Finite-size gap criteria for a qutrit chain with a matrix-product ground state

On an infinite chain with the states |0⟩, |1⟩, |2⟩, Ω has amplitudes ⋯A(s₁)A(s₂)⋯, where
A(0) = [[0,1], [−1,2]]
A(1) = [[0,1], [−1,0]]
A(2) = [[1,−1], [2,−1]]
In H = Σhᵢ, each h projects 2 adjacent sites on the kernel of their density matrix in Ω. Bound the bulk gap Δ.

All bounds are rounded outwards (lower ones down, upper ones up). The percentage width comes from the printed bounds, as does the percentage after “at least”, which is rounded down.

The entries of A(s₁)A(s₂) give the 2-site states that occur in Ω:
(1,1): −|00⟩ − |01⟩ + 2|02⟩ − |10⟩ − |11⟩ + 2|12⟩ + |20⟩ + |21⟩ − |22⟩
(1,2): 2|00⟩ − |02⟩ + 2|10⟩ − |12⟩ − |20⟩ + |21⟩
(2,1): −2|00⟩ − 2|01⟩ + 3|02⟩ − |12⟩ + |20⟩ + |21⟩
(2,2): 3|00⟩ − |01⟩ − |02⟩ − |10⟩ − |11⟩ + |12⟩ + 2|21⟩ − |22⟩
They span 4 of 9 dimensions. Products of length 2 span all 2×2 matrices and 3 sites have exactly 4 zero-energy states. So on any longer stretch those differ only by their end indices, and Ω is the infinite chain's only one. The range of h is the orthogonal complement, spanned by these vectors:
|11⟩ − |22⟩
|00⟩ + |02⟩ − |21⟩
|01⟩ + |11⟩ + |20⟩ + |21⟩
|01⟩ − |11⟩ − |12⟩ + |20⟩ − |22⟩
|01⟩ + |02⟩ − |10⟩ + |11⟩ − 2|20⟩ + |21⟩

H² is H plus anticommutators, and only those of overlapping terms can be negative. Projectors obey {h₁,h₂} ≥ −c(h₁ + h₂), where c² is the largest eigenvalue x < 1 of h₁h₂. Its distinct blocks with such an x above 0:
On the 27 states connected to |000⟩ h₁ and h₂ have ranks 15 and 15; x = 0.833
So c ≤ 0.913: H² ≥ (1 − 2c)H has coefficient −0.826 and fails.

Finite-size criteria. Let εₘ be the least nonzero level of m consecutive terms. Here ε₅ ≥ 0.0733, so for weights wⱼ the translates of (Σwⱼhⱼ)² sum to at least ε₅(Σwⱼ)²H/5, by Cauchy–Schwarz. That sum counts the products of terms n apart with weight qₙ = Σwⱼwⱼ₊ₙ. Compared with q₁H², it lacks only products of commuting terms, which are ≥ 0, and h² = h bounds its excess.
Knabe's flat weights: w = (1, 1, 1, 1, 1), q = (5, 4, 3, 2, 1), so 4H² + H ≥ (5²/5)·0.0733H, which is empty unless ε₅ > 1/5.
Gosset and Mozgunov's j(m + 1 − j): w = (5, 8, 9, 8, 5), q = (259, 224, 154, 80, 25), so 224H² + 35H ≥ (35²/5)·0.0733H, which is empty unless ε₅ > 1/7.

The transfer map E(X) = ΣA(s)XA(s)ᵀ is [[1,−1,−1,3], [2,−1,−4,3], [2,−4,−1,3], [6,−4,−4,5]] on X₁₁,X₁₂,X₂₁,X₂₂. From (x − 3)(x − 5)(x² + 4x + 5) = 0 its top eigenvalue is λ = 5, with left eigenvector L = [[2,−1], [−1,2]] and right R = [[12,9], [9,22]]. The next in modulus is 3, so the correlation length is 1.96.

One site has density matrix [[102,6,−39], [6,86,−49], [−39,−49,62]]/250. A single mode Σₓe^(ikx)(Oₓ − ⟨O⟩)Ω is orthogonal to Ω, so Δ is at most its energy f/S, where f and S are the Fourier sums over all x of ⟨O₀†HOₓ⟩ and of the connected Cₓ = ⟨O₀†Oₓ⟩. Cₓ and S come from unrounded values:
O | ⟨O⟩ | C₀, C₁, C₂ | f | k | S | Δ ≤
|0⟩⟨0| | 51/125 | 0.242, 0.00794, −0.0138 | 0.1975 + 0.03766 cos k | 2π/3 | 0.2678 | 0.668
|0⟩⟨1| | 3/125 | 0.343, 0.0842, 0.0471 | 0.2114 + 0.01797 cos k | 0 | 0.7252 | 0.317
|0⟩⟨2| | −39/250 | 0.224, 0.0197, 0.0445 | 0.151 − 0.00319 cos k | 0 | 0.434 | 0.341
|1⟩⟨0| | 3/125 | 0.407, 0.0842, 0.0471 | 0.3856 + 0.08670 cos k | 0 | 0.7892 | 0.599
|1⟩⟨1| | 43/125 | 0.226, −0.0783, 0.0305 | 0.1608 + 0.01445 cos k | π | 0.4563 | 0.321
|1⟩⟨2| | −49/250 | 0.210, 0.00238, −0.00226 | 0.2779 + 0.01922 cos k | 2π/3 | 0.2131 | 1.26
|2⟩⟨0| | −39/250 | 0.384, 0.0197, 0.0445 | 0.4190 + 0.008363 cos k | 0 | 0.5935 | 0.721
|2⟩⟨1| | −49/250 | 0.306, 0.00238, −0.00226 | 0.433 − 0.0211 cos k | 0 | 0.309 | 1.34
|2⟩⟨2| | 31/125 | 0.186, −0.0215, 0.0143 | 0.2242 − 0.007448 cos k | π | 874/3125 | 0.829
Optimizing a plane wave of one tensor B that replaces the A's on 1, 2, 3, 4, 5 sites (8, 24, 72, 216, 648 parameters, 2 s) gives Δ ≤ 0.0641, 0.0610, 0.0597, 0.0593, 0.0592 at k = 0.

The lower bounds from each length follow, but no length makes a finite-size criterion positive. A semidefinite program also finds a γ for which H² − γH splits into positive m-term pieces and positive distant products, so Δ ≥ γ.
m | largest matrix | εₘ ≥ | unknowns in the program | γ | seconds
2 | 27 | 0.0873 | 15 | fails (≈ −0.34) | 0.02
3 | 81 | 0.0821 | 276 | 0.0225 | 0.1
4 | 243 | 0.0774 | 3003 | 0.0500 | 10
5 | 729 | 0.0733 | – | not run | 0.4

So 0.0500 ≤ Δ ≤ 0.0592, a width of 16% of the upper bound. The level ε₅ exceeds Δ by at least 23%.

Multiplying A(0) by t and rebuilding h gives these brackets, from γ on 3 terms and B on 4 sites:
t | correlation length | Δ
1/3 | 10.7 | 0 to 0.00106
1/2 | 4.39 | 0 to 0.00596
1 | 1.96 | 0.0225 to 0.0593
2 | 1.67 | 0.0291 to 0.0344
3 | 1.69 | 0.0123 to 0.0173